Ground-state bootstrap of a loop of three Josephson junctions

Superconducting islands 1 and 2 and the ground, 0, are joined by the junctions 1–0 (area 2), 1–2 and 2–0. A junction of the default area, 1, has capacitance C and Josephson energy 0.5, in units of e²/2C. A further capacitance C joins 1–2. H = 4nᵀc⁻¹n + V, where c is the capacitance matrix in units of C, nⱼ = −i ∂/∂φⱼ counts Cooper pairs, with no cut-off, and
  V = −cos φ₁ − 0.5 cos φ₂ − 0.5 cos(φ₁ − φ₂).
Bound the ground energy E₀ on both sides.

Bounds, including derived ones, are rounded outwards (lower ones down, upper ones up). Gaps and growth factors come from the printed numbers.

Here c = [4, −2; −2, 3], so the charging energy is 1.5n₁² + 2n₁n₂ + 2n₂². The ground state is invariant under (φ₁, φ₂) → (−φ₁, −φ₂). For an angle θ, write i[H, θ] = 2κm with [θ, m] = i, and V′ = i[m, V]. The stationarity of m sin tθ is the recursion 2κt⟨m cos tθ m⟩ = ⟨V′ sin tθ⟩ − ½κt³⟨cos tθ⟩. For instance, at t = 1:
  θ = φ₁: κ = 1.5, m = (3n₁ + 2n₂)/3, V′ = (6 sin φ₁ + 2 sin φ₂ + sin(φ₁ − φ₂))/6
    ⟨m cos θ m⟩ = (6 − 9⟨cos φ₁⟩ + ⟨cos φ₂⟩ − 6⟨cos 2φ₁⟩ − 2⟨cos(φ₁ + φ₂)⟩ + 2⟨cos(φ₁ − φ₂)⟩ − ⟨cos(2φ₁ − φ₂)⟩)/36
  θ = φ₁ − φ₂: κ = 1.5, m = (n₁ − 2n₂)/3, V′ = (2 sin φ₁ − 2 sin φ₂ + 3 sin(φ₁ − φ₂))/6
    ⟨m cos θ m⟩ = (3 + 2⟨cos φ₁⟩ + 2⟨cos φ₂⟩ − 9⟨cos(φ₁ − φ₂)⟩ − 2⟨cos(2φ₁ − φ₂)⟩ − 2⟨cos(φ₁ − 2φ₂)⟩ − 3⟨cos(2φ₁ − 2φ₂)⟩)/36
  θ = φ₂: κ = 2, m = 0.5n₁ + n₂, V′ = 0.5 sin φ₁ + 0.5 sin φ₂ − 0.25 sin(φ₁ − φ₂)
    ⟨m cos θ m⟩ = (2 + ⟨cos φ₁⟩ − 8⟨cos φ₂⟩ − 2⟨cos(φ₁ + φ₂)⟩ + 2⟨cos(φ₁ − φ₂)⟩ − 2⟨cos 2φ₂⟩ − ⟨cos(φ₁ − 2φ₂)⟩)/32

For a real periodic F, H is the local energy ε = (H exp F)/exp F plus a positive form in the operators ∂ⱼ − ∂ⱼF. Take
  F = 0.43 cos φ₁ + 0.2 cos φ₂ + 0.28 cos(φ₁ − φ₂)
  ∂₁F = −0.43 sin φ₁ − 0.28 sin(φ₁ − φ₂)
  ∂₂F = −0.2 sin φ₂ + 0.28 sin(φ₁ − φ₂)
  ε = −0.237475 − 0.411 cos φ₁ − 0.1602 cos φ₂ + 0.138675 cos 2φ₁ + 0.086 cos(φ₁ + φ₂) − 0.166 cos(φ₁ − φ₂) + 0.04 cos 2φ₂ + 0.0602 cos(2φ₁ − φ₂) + 0.056 cos(φ₁ − 2φ₂) + 0.0588 cos(2φ₁ − 2φ₂)
A sum of squares proves ε ≥ −0.73, so E₀ ≥ −0.73. With more harmonics,
  F = 0.58 cos φ₁ + 0.21 cos φ₂ − 0.02 cos 2φ₁ − 0.02 cos(φ₁ + φ₂) + 0.29 cos(φ₁ − φ₂) − 0.02 cos(2φ₁ − φ₂)
  ε = −0.362575 − 0.1319 cos φ₁ − 0.1367 cos φ₂ + 0.1352 cos 2φ₁ + 0.0176 cos(φ₁ + φ₂) − 0.1656 cos(φ₁ − φ₂) + 0.0412 cos 2φ₂ − 0.034 cos 3φ₁ − 0.0374 cos(2φ₁ + φ₂) + 0.0125 cos(2φ₁ − φ₂) − 0.0126 cos(φ₁ + 2φ₂) + 0.0601 cos(φ₁ − 2φ₂) + 0.0012 cos 4φ₁ + 0.002 cos(3φ₁ + φ₂) − 0.029 cos(3φ₁ − φ₂) + 0.0011 cos(2φ₁ + 2φ₂) + 0.063075 cos(2φ₁ − 2φ₂) + 0.0016 cos(4φ₁ − φ₂) − 0.0116 cos(3φ₁ − 2φ₂) + 0.0008 cos(4φ₁ − 2φ₂)
Now ε ≥ −0.65, so E₀ ≥ −0.65.

At level L, an operator O combines products of up to L of V's exponentials, and of up to L − 1 with one nⱼ. Every state has ⟨O†O⟩ ≥ 0, and the ground state is stationary and has ⟨O†[H, O]⟩ ≥ 0 too. The least and greatest ⟨H⟩ that they allow bound E₀, by exactly checked semidefinite duals. The gap is from the lower bound to the best trial energy, relative to the energy gained from V, −E₀ ≈ 0.517.

L | operators | lower, from ⟨O†O⟩ alone | lower | upper | gap | seconds
1 | 9 | −0.727 | −0.631 | none | 0.22 | 0.08
2 | 33 | −0.537 | −0.51806 | −0.031 | 0.0012 | 0.3
3 | 75 | −0.5190 | −0.51744197 | −0.266 | 4.8×10⁻⁷ | 5

Trial states give E₀ ≤ −0.423 (a product state) and E₀ ≤ −0.51744172 (all |nⱼ| ≤ 15). The bootstrap's upper bound can't pass about −0.39, the ground energy with n shifted by (0, 0.5), whose commutators are the same. With constraints left out at level 2:

restriction | lower | distance from the best trial energy grows by
only multiples of one term's angle | −0.5196 | ×3.5
⟨O†[H, O]⟩ ≥ 0 only at level 1, stationarity kept | −0.535 | ×28
no new operator uses φ₁ | −0.551 | ×54
no new operator uses φ₁ − φ₂ | −0.534 | ×27
no new operator uses φ₂ | −0.531 | ×22

The constraints bound other means too. The last two columns are uncertified.

mean of | certified at level 2, with ⟨H⟩ ≤ the trial energy | an optimum of ⟨O†O⟩ ≥ 0 at level 1 | product state
cos φ₁ | [0.548, 0.570] | 0.62 | 0.55
cos(φ₁ − φ₂) | [0.433, 0.458] | 0.53 | 0.19
cos φ₂ | [0.387, 0.411] | 0.49 | 0.34
n₁² | [0.231, 0.251] | 0.20 | 0.18
n₁n₂ | [−0.087, −0.075] | −0.074 | 0 within 10⁻⁴
n₂² | [0.125, 0.141] | 0.12 | 0.063

O = −0.4 sin φ₁ + 0.3 sin φ₂ − sin(φ₁ − φ₂) has zero mean, ⟨O[H, O]⟩ ≤ 1.287 and ⟨O²⟩ ≥ 0.758, so E₁ − E₀ ≤ 1.698 (diagonalization gives 1.536). With a flux phase of π/2 on junction 1–2 instead, level 2 and a trial state put E₀ in [−0.43532, −0.43496], higher by at least 0.0821. With a flux phase of π on junction 1–2 instead, level 2 and a trial state put E₀ in [−0.33903, −0.33889], higher by at least 0.178. Second-order perturbation theory gives −0.4792, which is provably too high. The harmonic approximation min V + ½Σω, with min V ≈ −2 and ω ≈ 1.581, 2, gives −0.2095, which is provably too high.